Testing ten moments of two boson modes

The a are boson annihilation operators. Does any state have these means?
  (a) ⟨a₂³⟩ = −0.2, ⟨a₁a₂⟩ = 0.32, ⟨a₁†a₁⟩ = 0.26, ⟨a₂†a₂⟩ = 0.12, ⟨a₁†a₁²⟩ = 0.08, ⟨a₂†²a₁⟩ = 0.18, ⟨a₁†a₁a₂⟩ = −0.12, ⟨a₁†²a₁²⟩ = 0.16, ⟨a₂†²a₂²⟩ = 0.26, ⟨a₁†a₁a₂²⟩ = 0.1
  (b) ⟨a₂³⟩ = 0.1, ⟨a₁a₂⟩ = 0.4, ⟨a₁†a₁⟩ = 0.5, ⟨a₂†a₂⟩ = 0.7, ⟨a₁†a₁²⟩ = −0.1, ⟨a₂†²a₁⟩ = 0.1, ⟨a₁†a₁a₂⟩ = −0.4, ⟨a₁†²a₁²⟩ = 0.6, ⟨a₂†²a₂²⟩ = 0.1, ⟨a₁†a₁a₂²⟩ = 0.3
  (c) ⟨a₂³⟩ = 0.3, ⟨a₁a₂⟩ = −0.2, ⟨a₁†a₁⟩ = 0.85, ⟨a₂†a₂⟩ = 0.45, ⟨a₁†a₁²⟩ = 0.1, ⟨a₂†²a₁⟩ = −0.3, ⟨a₁†a₁a₂⟩ = 0, ⟨a₁†²a₁²⟩ = 0, ⟨a₂†²a₂²⟩ = 0.2, ⟨a₁†a₁a₂²⟩ = −0.3
  (d) ⟨a₂³⟩ = −0.3, ⟨a₁a₂⟩ = 0.35, ⟨a₁†a₁⟩ = 1.3, ⟨a₂†a₂⟩ = 1.4, ⟨a₁†a₁²⟩ = 0.1, ⟨a₂†²a₁⟩ = 0.4, ⟨a₁†a₁a₂⟩ = 0.15, ⟨a₁†²a₁²⟩ = 0.2, ⟨a₂†²a₂²⟩ = 0.2, ⟨a₁†a₁a₂²⟩ = 0.2

(a) For A = x₁·a₁ + x₂·a₂† + x₃·a₁†a₁ + x₄·a₂² with real x, every state has ⟨A†A⟩ = xᵀMx ≥ 0. Here Mᵢⱼ is the real part of ⟨Oᵢ†Oⱼ⟩, for the operators O in A. The given means are real, so the adjoint of each operator has the same mean:
  M₁₁ = ⟨a₁†a₁⟩; M₁₂ = ⟨a₁a₂⟩; M₁₃ = ⟨a₁†a₁²⟩; M₁₄ = ⟨a₂†²a₁⟩
  M₂₂ = 1 + ⟨a₂†a₂⟩; M₂₃ = ⟨a₁†a₁a₂⟩; M₂₄ = ⟨a₂³⟩
  M₃₃ = ⟨a₁†a₁⟩ + ⟨a₁†²a₁²⟩; M₃₄ = ⟨a₁†a₁a₂²⟩
  M₄₄ = ⟨a₂†²a₂²⟩
With the given numbers, M = [[0.26, 0.32, 0.08, 0.18], [0.32, 1.12, −0.12, −0.2], [0.08, −0.12, 0.42, 0.1], [0.18, −0.2, 0.1, 0.26]]. No principal 2 × 2 minor is negative. Completing squares,
  50xᵀMx = (1/13)(13x₁ + 16x₂ + 4x₃ + 9x₄)² + (1/1144)(−274x₂ + 29x₃ + 88x₄)² + (25/5896)(−14x₂ + 67x₃)² − (2020/67)x₂².

The squared forms are independent, so a negative coefficient makes xᵀMx negative for some x, and no state has these means. For example, A = 2a₁ − a₂† − 2a₂² demands 1 − 4⟨a₁a₂⟩ + 4⟨a₁†a₁⟩ + ⟨a₂†a₂⟩ − 8⟨a₂†²a₁⟩ + 4⟨a₂³⟩ + 4⟨a₂†²a₂²⟩ ≥ 0, but 1 − 4·0.32 + 4·0.26 + 0.12 − 8·0.18 + 4·(−0.2) + 4·0.26 = −0.32.

(b) With the given numbers, M = [[0.5, 0.4, −0.1, 0.1], [0.4, 1.7, −0.4, 0.1], [−0.1, −0.4, 1.1, 0.3], [0.1, 0.1, 0.3, 0.1]]. Completing squares,
  10xᵀMx = (x₁ + x₂ + 3x₃ + x₄)² + (1/2)(−4x₁ − 7x₂ + 2x₃)² − (1/4)(4x₁ + 11x₂)² + (87/4)x₂².

No state has these means: A = a₁ + a₁†a₁ − 3a₂² demands 2⟨a₁†a₁⟩ − 6⟨a₂†²a₁⟩ + 2⟨a₁†a₁²⟩ − 6⟨a₁†a₁a₂²⟩ + ⟨a₁†²a₁²⟩ + 9⟨a₂†²a₂²⟩ ≥ 0, but 2·0.5 − 6·0.1 + 2·(−0.1) − 6·0.3 + 0.6 + 9·0.1 = −0.1.

(c) With the given numbers, M = [[0.85, −0.2, 0.1, −0.3], [−0.2, 1.45, 0, 0.3], [0.1, 0, 0.85, −0.3], [−0.3, 0.3, −0.3, 0.2]]. Completing squares,
  20xᵀMx = (1/17)(2x₁ + 17x₃ − 6x₄)² + (1/136)(−45x₁ + 51x₂ + 16x₄)² + (1/120)(15x₁ + 103x₂)² − (1178/15)x₂².

No state has these means: A = a₁ − a₂† + a₁†a₁ + 4a₂² demands 1 − 2⟨a₁a₂⟩ + 2⟨a₁†a₁⟩ + ⟨a₂†a₂⟩ + 8⟨a₂†²a₁⟩ − 2⟨a₁†a₁a₂⟩ + 2⟨a₁†a₁²⟩ − 8⟨a₂³⟩ + 8⟨a₁†a₁a₂²⟩ + ⟨a₁†²a₁²⟩ + 16⟨a₂†²a₂²⟩ ≥ 0, but 1 − 2·(−0.2) + 2·0.85 + 0.45 + 8·(−0.3) + 2·0.1 − 8·0.3 + 8·(−0.3) + 16·0.2 = −0.25.

(d) With the given numbers, M = [[1.3, 0.35, 0.1, 0.4], [0.35, 2.4, 0.15, −0.3], [0.1, 0.15, 1.5, 0.2], [0.4, −0.3, 0.2, 0.2]]. Completing squares,
  20xᵀMx = (4x₁ − 3x₂ + 2x₃ + 2x₄)² + (1/10)(10x₁ + 19x₂ − 6x₃)² + (1/290)(29x₂ + 204x₃)² − (3512/29)x₃².

No state has these means: A = 2a₁ − a₂† + a₁†a₁ − 5a₂² demands 1 − 4⟨a₁a₂⟩ + 5⟨a₁†a₁⟩ + ⟨a₂†a₂⟩ − 20⟨a₂†²a₁⟩ − 2⟨a₁†a₁a₂⟩ + 4⟨a₁†a₁²⟩ + 10⟨a₂³⟩ − 10⟨a₁†a₁a₂²⟩ + ⟨a₁†²a₁²⟩ + 25⟨a₂†²a₂²⟩ ≥ 0, but 1 − 4·0.35 + 5·1.3 + 1.4 − 20·0.4 − 2·0.15 + 4·0.1 + 10·(−0.3) − 10·0.2 + 0.2 + 25·0.2 = −0.2.